Weighted clusters for the SU(4) Heisenberg model on a modulated honeycomb lattice, J = (0.5, 0.5, 0.3, 1)

SU(4) spins, each with four colours, sit on an infinite honeycomb lattice with a periodic pattern of couplings. Its 2D cell has six sites (A1, A2, B1, B2, C1, C2), and C1(1,0) is C1 shifted by (1,0) cells. Each cell's nine bonds form four symmetry classes:
class 1, J₁ = 0.5: A1–B1, A2–B2 (making dimers)
class 2, J₂ = 0.5: A1–C1, A1–C1(1,0), A2–C2, A2–C2(1,0) (making chains)
class 3, J₃ = 0.3: B1–B2, B1–B2(−1,0) (making chains)
class 4, J₄ = 1: C1–C2(0,−1) (making dimers)
H = Σ J Pᵢⱼ counts each bond once. Pᵢⱼ swaps two sites' colours. Bound the ground-state energy per site, e.

Bounds are rounded outwards (lower ones down, upper ones up). Unless stated otherwise, gaps and percentages come from the printed numbers.

Let p₁, p₂, p₃, p₄ be the means of ⟨P⟩ over each class. Then e = (1/6)p₁ + (1/3)p₂ + 0.1 p₃ + (1/6)p₄. The contents of Young diagrams with at most four rows show p₁ ≥ −1 on a bond, p₂ ≥ −1 on a bond, p₃ ≥ −1 on a bond and p₄ ≥ −1 on a bond. Multiplying by 1/6, 1/3, 0.1 and 1/6 and summing gives e ≥ −0.7667.

Any state bounds e from above. These repeat a unit along the given cell vectors, perhaps with commuting or disjoint gates on top, so that interval arithmetic can evaluate them on the infinite lattice.
optimized unit | repeated by | e ≤
six unentangled spins | (1,0) (0,1) | 10⁻⁶
one 8-site and one 4-site cluster | (2,0) (1,−1) | −0.3944
three 8-site clusters joined by ten 2-site gates | (4,0) (1,−1) | −0.4164

For Anderson's cluster bound, spread one cell's total couplings, 1 for p₁, 2 for p₂, 0.6 for p₃ and 1 for p₄, over the matching terms in a cluster, to make an operator W. Averaged over its symmetry copies, ⟨W⟩ = 6e in the ground state, so e ≥ λ/6 for its lowest eigenvalue λ. The weights can be tuned, and other terms added with weights that cancel over equivalent places, since neither changes that average. These are four of 14 clusters tried with tuned weights, each the best trade-off of bound and simplicity in its size range, except II, picked as a weaker contrast:
I, a class-2 bond with its four neighbours and one further site: A1, C1, C2(0,−1), A1(−1,0), C1(1,0), B1, B2(−1,0)
II, B1 with two of its three neighbours and four further sites: B1, B2, B2(−1,0), A2, A2(−1,0), C2, C1(0,1)
III, A1 with its three neighbours and five further sites: A1, B1, C1, C1(1,0), C2(0,−1), C2(1,−1), A2(0,−1), B2, B2(−1,0)
IV, a class-2 bond with its four neighbours and four further sites: A1, C1, C2(0,−1), A1(−1,0), C1(1,0), B1, C2(1,−1), A2(0,−1), B2(−1,0), B2

The table has certified lower bounds on e, with the number of free weights in brackets. The gap is from a row's best bound to the best trial state's energy, relative to 0.6081, that state's depth below the infinite-temperature energy 23/120.
cluster | sites | bonds by class | equal weights | tuned weights | added pair terms | added three-site terms | gap | seconds
I | 7 | 1+3+1+1 | −0.6488 | −0.6003 (2) | −0.5801 (5) | −0.5800 (9) | 27% | 0.4
II | 7 | 2+2+2+1 | −0.6307 | none free | none free | none free | 35% | 0.1
III | 9 | 1+4+2+2 | −0.5881 | −0.5617 (1) | −0.5604 (3) | not run | 24% | 1
IV | 10 | 1+5+2+2 | −0.5980 | −0.5589 (6) | −0.5402 (21) | not run | 20% | 6
On IV, tuned weights close 22% of the gap from −0.5980 and added pair terms 10%.

Number the sites of IV from 1 to 10. Each row's terms share its weight evenly.
for | terms | equal weight | mean in a ground state of that W | tuned weight
p₁ | 1–6 | 1 | −0.914 | 1
p₂ | 1–2 | 0.4 | −0.221 | 0.86
p₂ | 1–5 | 0.4 | −0.407 | 0.77
p₂ | 2–4 | 0.4 | −0.944 | 0.12
p₂ | 3–8 | 0.4 | −0.790 | 0.11
p₂ | 7–8 | 0.4 | −0.814 | 0.14
p₃ | 6–9 | 0.3 | −0.880 | 0.3
p₃ | 6–10 | 0.3 | −0.880 | 0.3
p₄ | 2–3 | 0.5 | −0.850 | 0.48
p₄ | 5–7 | 0.5 | −0.901 | 0.52
Equal weights let p₂ be −0.944 on 2–4 but −0.221 on the equivalent 1–2. Tuning gives these two terms the weights 0.12 and 0.86, and both means become −0.654 in a mixture of the tuned W's lowest states. For the Young diagrams [3,3,2,2], [3,3,3,1], [4,2,2,2], [4,3,2,1], [5,2,2,1], W's lowest levels are −3.3534, −3.3459, −3.2941, −3.2644, −3.2301, and no other sector goes below the least of them. With these rounded weights, interval Cholesky factorization proves W ≥ −3.3534, so e ≥ −0.5589.

That optimum still tells apart operators that the lattice makes equivalent. Added terms equalize the sets (a), (b) and (c) in turn, each the best of up to four tried, using six of the 15 further free weights.
set | added terms | mean just before its turn | weight
(a) | P on 1–3 | −0.094 | −0.017
(a) | P on 1–7 | −0.099 | 0.199
(a) | P on 2–8 | −0.192 | 0.034
(a) | P on 3–4 | −0.934 | −0.245
(a) | P on 5–8 | −0.171 | 0.029
(b) | P on 2–5 | 0.014 | −0.031
(b) | P on 3–7 | 0.220 | 0.031
(c) | P on 2–6 | −0.046 | 0.043
(c) | P on 5–6 | −0.153 | −0.043
The ten earlier weights are now 1, 0.888, 0.519, 0.498, 0.06, 0.035, 0.3, 0.3, 0.916, 0.084. With this rounding, W ≥ −3.2449, so e ≥ −0.5409, a gain of 0.018. With unrounded weights, the three steps bring 95%, 3% and 2% of the gain. The table's −0.5402 comes from a separate certificate, with all 21 free weights tuned to seven decimals.

The best lower bound is the table's entry for IV with added pair terms, whose certificate isn't printed. So −0.5402 ≤ e ≤ −0.4164, which is 0.4164 to 0.5402 below the unentangled state's 0.
uncertified mean | optimum of cluster IV | best trial state | difference × coefficient in e
p₁ | −0.7504 | −0.7457 | 0.0008
p₂ | −0.6041 | −0.4039 | 0.0667
p₃ | −0.7203 | −0.1682 | 0.0552
p₄ | −0.8502 | −0.8441 | 0.0010
The last column adds up to 0.1237, which differs from cluster IV's gap of 0.1238 owing to rounding.

Retuning cluster I, without added terms, at other values of J₂ gives these bounds, beside its uncertified means:
J₂ | e ≥ | p₁ | p₂ | p₃ | p₄
−0.1 | −0.4624 | −0.98 | 0.52 | −0.99 | −0.99
0.1 | −0.4516 | −0.98 | −0.37 | −0.98 | −0.99
0.3 | −0.5158 | −0.91 | −0.58 | −0.89 | −0.96
0.7 | −0.6954 | −0.69 | −0.74 | −0.84 | −0.90
0.9 | −0.7966 | −0.61 | −0.77 | −0.84 | −0.87
1.3 | −1.0095 | −0.49 | −0.82 | −0.85 | −0.78
Used as a trial state at another J₂, the original ground state has energy e + ((2/3)p₂)(J₂ − 0.5), which can't be below that row's bound. Since e ≤ −0.4164, J₂ = −0.1 gives p₂ ≤ (−0.4624 + 0.4164)/(−0.4) ≤ 0.115.